Three different atoms in a one-dimensional trap

Atoms A, B and C of masses 1, 2 and 4 move on a continuous line, each in a harmonic trap with ħ = ω = 1. Pairs repel by gδ(x − x′), with g(AB) = 2, g(AC) = 1 and g(BC) = 2. E is the lowest level of odd parity of the internal motion, without the centre of mass's ½.

Bounds are rounded outwards (lower ones down, upper ones up). Gaps come from the printed numbers.

In mass-scaled coordinates this is a plane oscillator, where a pair of reduced mass μ makes a δ line of strength γ = g√μ: 2√(2/3) = 1.6330 for AB, 1√(4/5) = 0.89443 for AC and 2√(4/3) = 2.3094 for BC. Each ordering fills a wedge of angle φ, with cos²φ = (2/3) × (4/5)/1² = 8/15 (43.089°) for BAC, cos²φ = (2/3) × (4/3)/2² = 2/9 (61.874°) for ABC and cos²φ = (4/5) × (4/3)/4² = 1/15 (75.037°) for ACB. Free levels are 2, 2, 4, 4, 4, 4, 6, 6, …, and hard cores on all three pairs give 1 + 180°/75.037° in ACB, so 2 ≤ E ≤ 3.399.

In the free states with (1, 0) and (0, 1) quanta along and across AB, √π V = 1.6330 × [[1, 0], [0, 0]] + 0.89443 × [[8/15, 0.4989], [0.4989, 7/15]] + 2.3094 × [[2/9, −0.4157], [−0.4157, 7/9]] ≈ [[2.623, −0.514], [−0.514, 2.214]], with eigenvalues 1.865 and 2.972, so first order estimates 2 + 1.865/√π = 3.052.

Weinstein weakens each line by letting it act on only n Hermite modes. With G their free resolvent, each negative eigenvalue of 1/γ + G(ε) is a level lifted above ε. Take ε = 2.65 and the mode x exp(−x²/2), which leaves 1.15 for the motion across. On one line G = Γ(−0.325)/2Γ(0.175) = −0.3898. Between lines whose directions differ by θ, √π G = Σⱼ C(2j, j) 4⁻ʲ cos²ʲ⁻¹θ (cos²θ − 2j sin²θ)/(2j + 2 − ε):
AB and AC, θ = 43.089°: √(8/15) × [−1/0.65 − (1/5)/1.35 − (4/15)/3.35 − (136/675)/5.35 − (448/3375)/7.35 + …], so the whole series gives G = −0.7579
AB and BC, θ = 61.874°: √(2/9) × [−1/0.65 − (2/3)/1.35 − (13/54)/3.35 − (50/729)/5.35 − (35/1944)/7.35 + …], so G = −0.5638
AC and BC, θ = 180° − 75.037°: −√(1/15) × [−1/0.65 − (9/10)/1.35 − (11/120)/3.35 − (83/10800)/5.35 − 0.000600/7.35 + …], so G = 0.3254.
On AB, AC and BC, 1/γ + G = [[0.6124 − 0.3898, −0.7579, −0.5638], [−0.7579, 1.1180 − 0.3898, 0.3254], [−0.5638, 0.3254, 0.4330 − 0.3898]], with eigenvalues −0.519, −0.0066 and 1.52. Of two free levels under 2.65, none can stay, so E ≥ 2.65. At 2.7, [[0.294, −0.716, −0.540], [−0.716, 0.800, 0.313], [−0.540, 0.313, 0.115]] lifts one of two, too few.

Rayleigh–Ritz with polynomials in each wedge's polar coordinates gives upper bounds. Gaps are relative to the shift from 2, about 0.657.
n | trial functions | lower | upper | gap | time
1 | 6 | 2.65 | 2.77 | 18% | 0.12 s
2 | 18 | 2.6568 | 2.6588 | 0.30% | 0.15 s
4 | 60 | 2.657230 | 2.657303 | 0.011% | 0.17 s
8 | 126 | 2.657287 | 2.657299 | 0.0018% | 0.24 s
16 | 270 | 2.6572966 | 2.6572987 | 0.00032% | 0.36 s
32 | 432 | 2.65729831 | 2.65729869 | 5.8×10⁻⁵% | 0.80 s
So 2.65729831 ≤ E ≤ 2.65729869. Eight modes give 2.304 without AB (whose trial ⟨V⟩ is 0.030), 2.280 without AC (whose trial ⟨V⟩ is 0.237) and 2.111 without BC (whose trial ⟨V⟩ is 0.125).

The same methods enclose the other low levels of this symmetry.
level | free | bounds (lower at n = 8) | all cores hard
second | 2 | [3.016786, 3.016828] | 1 + 180°/61.874° ≈ 3.909 in ABC
third | 4 | [4.156642, 4.156644] | 1 + 180°/43.089° ≈ 5.177 in BAC
fourth | 4 | [4.595128, 4.595163] | 3 + 180°/75.037° ≈ 5.399 in ACB
fifth | 4 | [4.91996, 4.92011] | 1 + 360°/75.037° ≈ 5.798 in ACB
sixth | 4 | [4.989680, 4.989685] | 3 + 180°/61.874° ≈ 5.909 in ABC

Scaling all couplings:
g(AB), g(AC), g(BC) | lower at n = 16 | upper
0.2, 0.1, 0.2 | 2.0997664 | 2.0997665
1, 0.5, 1 | 2.4087662 | 2.4087669
4, 2, 4 | 2.9245643 | 2.9245693
20, 10, 20 | 3.2889890 | 3.2889984